Closed walks for free fermions on a sawtooth ring of four triangles

Each site has one fermion mode, and the number of particles is free. Enclose the lowest eigenvalue E₀ of
  (a) H = (−c₁†c₂ + c₁†c₃ + c₁†c₇ − c₁†c₈ − c₂†c₃ − c₃†c₄ + c₃†c₅ − c₄†c₅ − c₅†c₆ + c₅†c₇ − c₆†c₇ − c₇†c₈ + h.c.) + 2c₂†c₂ + 2c₄†c₄ + 2c₆†c₆ + 2c₈†c₈
  (b) H = (−2c₁†c₂ − c₁†c₃ − c₁†c₇ − 2c₁†c₈ − 2c₂†c₃ − 2c₃†c₄ − c₃†c₅ − 2c₄†c₅ − 2c₅†c₆ − c₅†c₇ − 2c₆†c₇ − 2c₇†c₈ + h.c.)
  (c) H = (c₁†c₂ − c₁†c₃ − c₁†c₇ + c₁†c₈ + c₂†c₃ + c₃†c₄ − c₃†c₅ + c₄†c₅ + c₅†c₆ − c₅†c₇ + c₆†c₇ + c₇†c₈ + h.c.)

Bounds, including intermediate ones, are rounded outwards (lower ones down, upper ones up). Percentages come from the rounded numbers as printed.

(a) Let T be the one-particle matrix. Filling its negative levels gives E₀ = (tr T − S)/2, with S = tr |T|. S is bounded through the traces of powers of T, which are sums over closed walks. Here tr T = 8. Applied to each site's unit vector, T, T² and T³ give
  site 1 (and 3, 5, 7, in another order): (0, −1, 1, 0, 0, 0, 1, −1), (4, −3, 1, −1, 2, −1, 1, −3), (8, −11, 10, −5, 4, −5, 10, −11)
  site 2 (and 4, 6, 8): (−1, 2, −1, 0, 0, 0, 0, 0), (−3, 6, −3, 1, −1, 0, −1, 1), (−11, 18, −11, 6, −5, 2, −5, 6)
Their squared norms add up to tr T² = 4·4 + 4·6 = 40, tr T⁴ = 4·42 + 4·58 = 400 and tr T⁶ = 4·572 + 4·692 = 5056. By Hölder's inequality, √((tr T²)³/tr T⁴) ≤ S ≤ √(n tr T²) for n sites. That is √(40³/400) ≤ S ≤ √(8·40), or 12.6491 ≤ S ≤ 17.8886.

By the rows' sums of absolute values, every level has a size x between 0 and 4. Sum over the levels a polynomial that is nonnegative there, and whose only odd power is x:
  (2x − 3)²(4 − x)(x + 7) = −4x⁴ + 139x² − 363x + 252, so S ≤ (−4·400 + 139·40 + 252·8)/363 = 1992/121 ≤ 16.4629
  (x² − 5x + 5)²(x² + 10x + 30) = x⁶ − 35x⁴ + 575x² − 1250x + 750, so S ≤ (5056 − 35·400 + 575·40 + 750·8)/1250 = 16.0448
  x(2x − 5)²(4 − x)(36x² + 324x + 845) = −144x⁶ + 4504x⁴ − 56325x² + 84500x, so S ≥ (144·5056 − 4504·400 + 56325·40)/84500 ≥ 13.9581
Finally, E₀ = (8 − S)/2.

Hence −4.0224 ≤ E₀ ≤ −2.9790, a gap of 15% of the upper bound's depth below the spectrum's mean (at 4). Numerically (uncertified) E₀ ≈ −3.4641, so the lower bound has 54% of the slack.

(b) Here tr T = 0. Applied to each site's unit vector, T, T² and T³ give
  site 1 (and 3, 5, 7): (0, −2, −1, 0, 0, 0, −1, −2), (10, 2, 4, 2, 2, 2, 4, 2), (−16, −28, −20, −12, −16, −12, −20, −28)
  site 2 (and 4, 6, 8): (−2, 0, −2, 0, 0, 0, 0, 0), (2, 8, 2, 4, 2, 0, 2, 4), (−28, −8, −28, −8, −12, −8, −12, −8)
So tr T² = 4·10 + 4·8 = 72, tr T⁴ = 4·152 + 4·112 = 1056 and tr T⁶ = 4·3168 + 4·2112 = 21120. By Hölder's inequality, √(72³/1056) ≤ S ≤ √(8·72), or 18.8003 ≤ S ≤ 24.

Now x ≤ 6:
  (2x − 5)²(6 − x)(x + 11) = −4x⁴ + 339x² − 1445x + 1650, so S ≤ (−4·1056 + 339·72 + 1650·8)/1445 ≤ 23.1032
  (x² − 7x + 11)²(x² + 14x + 60) = x⁶ − 65x⁴ + 2225x² − 7546x + 7260, so S ≤ (21120 − 65·1056 + 2225·72 + 7260·8)/7546 ≤ 22.6293
Finally, E₀ = −S/2.

Hence −11.3147 ≤ E₀ ≤ −9.4001, a gap of 20% of the upper bound's depth below the spectrum's mean (at 0). Numerically E₀ ≈ −10.7800, so the upper bound has 72% of the slack.

(c) Here tr T = 0. Applied to each site's unit vector, T, T² and T³ give
  site 1 (and 3, 5, 7): (0, 1, −1, 0, 0, 0, −1, 1), (4, −1, 1, −1, 2, −1, 1, −1), (−4, 5, −8, 3, −4, 3, −8, 5)
  site 2 (and 4, 6, 8): (1, 0, 1, 0, 0, 0, 0, 0), (−1, 2, −1, 1, −1, 0, −1, 1), (5, −2, 5, −2, 3, −2, 3, −2)
So tr T² = 4·4 + 4·2 = 24, tr T⁴ = 4·26 + 4·10 = 144 and tr T⁶ = 4·228 + 4·84 = 1248. By Hölder's inequality, √(24³/144) ≤ S ≤ √(8·24), or 9.7979 ≤ S ≤ 13.8565.

Now x ≤ 4:
  (2x − 3)²(4 − x)(x + 7) = −4x⁴ + 139x² − 363x + 252, so S ≤ (−4·144 + 139·24 + 252·8)/363 = 1592/121 ≤ 13.1571
  (2x² − 9x + 8)²(4x² + 36x + 97) = 16x⁶ − 456x⁴ + 6033x² − 11664x + 6208, so S ≤ (16·1248 − 456·144 + 6033·24 + 6208·8)/11664 ≤ 12.7538
  x(x − 2)²(4 − x)(x² + 8x + 18) = −x⁶ + 26x⁴ − 232x² + 288x, so S ≥ (1248 − 26·144 + 232·24)/288 = 32/3 ≥ 10.6666
Finally, E₀ = −S/2.

Hence −6.3769 ≤ E₀ ≤ −5.3333, a gap of 20% of the upper bound's depth below the spectrum's mean (at 0). Numerically E₀ ≈ −6.0645, so the upper bound has 70% of the slack.